Local energies for Rydberg atoms with blockade on a graph of nine sites and twelve bonds

The bonds ⟨ij⟩ are 1–2, 1–3, 2–4, 2–5, 3–6, 3–7, 4–6, 4–8, 5–7, 5–9, 6–9, 7–8. Each atom is 0 or 1 (excited, at energy δ), and bonded atoms are never both excited. Each allowed flip has amplitude −g. Enclose the lowest eigenvalue E₀ for
  g = 1; δ = −1

Bounds are rounded outwards (lower ones down, upper ones up). Percentages come from the rounded numbers as printed.

No off-diagonal element is positive, so by Perron–Frobenius some ground state is nonnegative and has every symmetry. Up to the site permutations (1 8 9)(2 4 6 3 7 5) and (1 8)(2 7)(3 4), the amplitudes (with their weights) are ψ₁ on 000000000 (1), ψ₂ on 100000000 (3), ψ₃ on 010000000 (6), ψ₄ on 100100000 (12), ψ₅ on 100000010 (3), ψ₆ on 011000000 (3), ψ₇ on 010001000 (6), ψ₈ on 100110000 (6), ψ₉ on 100100100 (6), ψ₁₀ on 100100001 (6), ψ₁₁ on 100000011 (1), ψ₁₂ on 010001100 (2), ψ₁₃ on 100100101 (3). The weight w counts the configurations that share an amplitude. H is symmetric for the squared norm Σ wψ², and ⟨H⟩ = Σ wψ(Hψ)/Σ wψ². On the amplitudes, H acts as
  (Hψ)₁ = −3ψ₂ − 6ψ₃
  (Hψ)₂ = −ψ₁ − ψ₂ − 4ψ₄ − 2ψ₅
  (Hψ)₃ = −ψ₁ − ψ₃ − 2ψ₄ − ψ₆ − 2ψ₇
  (Hψ)₄ = −ψ₂ − ψ₃ − 2ψ₄ − ψ₈ − ψ₉ − ψ₁₀
  (Hψ)₅ = −2ψ₂ − 2ψ₅ − 2ψ₁₀ − ψ₁₁
  (Hψ)₆ = −2ψ₃ − 2ψ₆ − 2ψ₉
  (Hψ)₇ = −2ψ₃ − 2ψ₇ − ψ₈ − ψ₁₂
  (Hψ)₈ = −2ψ₄ − ψ₇ − 3ψ₈
  (Hψ)₉ = −2ψ₄ − ψ₆ − 3ψ₉ − ψ₁₃
  (Hψ)₁₀ = −2ψ₄ − ψ₅ − 3ψ₁₀ − ψ₁₃
  (Hψ)₁₁ = −3ψ₅ − 3ψ₁₁
  (Hψ)₁₂ = −3ψ₇ − 3ψ₁₂
  (Hψ)₁₃ = −2ψ₉ − 2ψ₁₀ − 4ψ₁₃
The row sums are −9, −8, −7, −7, −7, −6, −6, −6, −7, −7, −6, −6, −8, so E₀ ≥ −9 (Gershgorin).

For any positive ψ, the lowest level is a weighted average of the entry-by-entry ratios Hψ/ψ, as the overlap of ψ with that nonnegative ground state shows. So the least ratio is a lower bound (Barta), while ⟨H⟩ is an upper bound. ψ = (6, 5, 4, 4, 4, 4, 3, 3, 4, 4, 3, 3, 5) gives Hψ = (−39, −35, −28, −28, −29, −24, −20, −20, −29, −29, −21, −18, −36), with ratios of about −6.5, −7, −7, −7, −7.25, −6, −6.67, −6.67, −7.25, −7.25, −7, −6, −7.2. The least gives E₀ ≥ −29/4 = −7.25, and ⟨H⟩ = (−234 − 525 − 672 − 1344 − 348 − 288 − 360 − 360 − 696 − 696 − 63 − 108 − 540)/(36 + 75 + 96 + 192 + 48 + 48 + 54 + 54 + 96 + 96 + 9 + 18 + 75) = −2078/299 ≤ −6.9498.

ψ = (18, 18, 12, 14, 16, 11, 8, 9, 15, 16, 12, 6, 20) gives Hψ = (−126, −124, −85, −98, −112, −76, −55, −63, −104, −112, −84, −42, −142), with ratios of about −7, −6.89, −7.08, −7, −7, −6.91, −6.875, −7, −6.93, −7, −7, −7, −7.1. The least gives E₀ ≥ −71/10 = −7.1, and ⟨H⟩ = (−2268 − 6696 − 6120 − 16464 − 5376 − 2508 − 2640 − 3402 − 9360 − 10752 − 1008 − 504 − 8520)/(324 + 972 + 864 + 2352 + 768 + 363 + 384 + 486 + 1350 + 1536 + 144 + 72 + 1200) ≤ −6.9919.

Hence −7.1 ≤ E₀ ≤ −6.9919, a gap of 3.6% of the trial energy's depth below the best unsymmetrized configuration (at −4). Numerically (uncertified) E₀ ≈ −6.9929, so the lower bound has over 99% of the slack.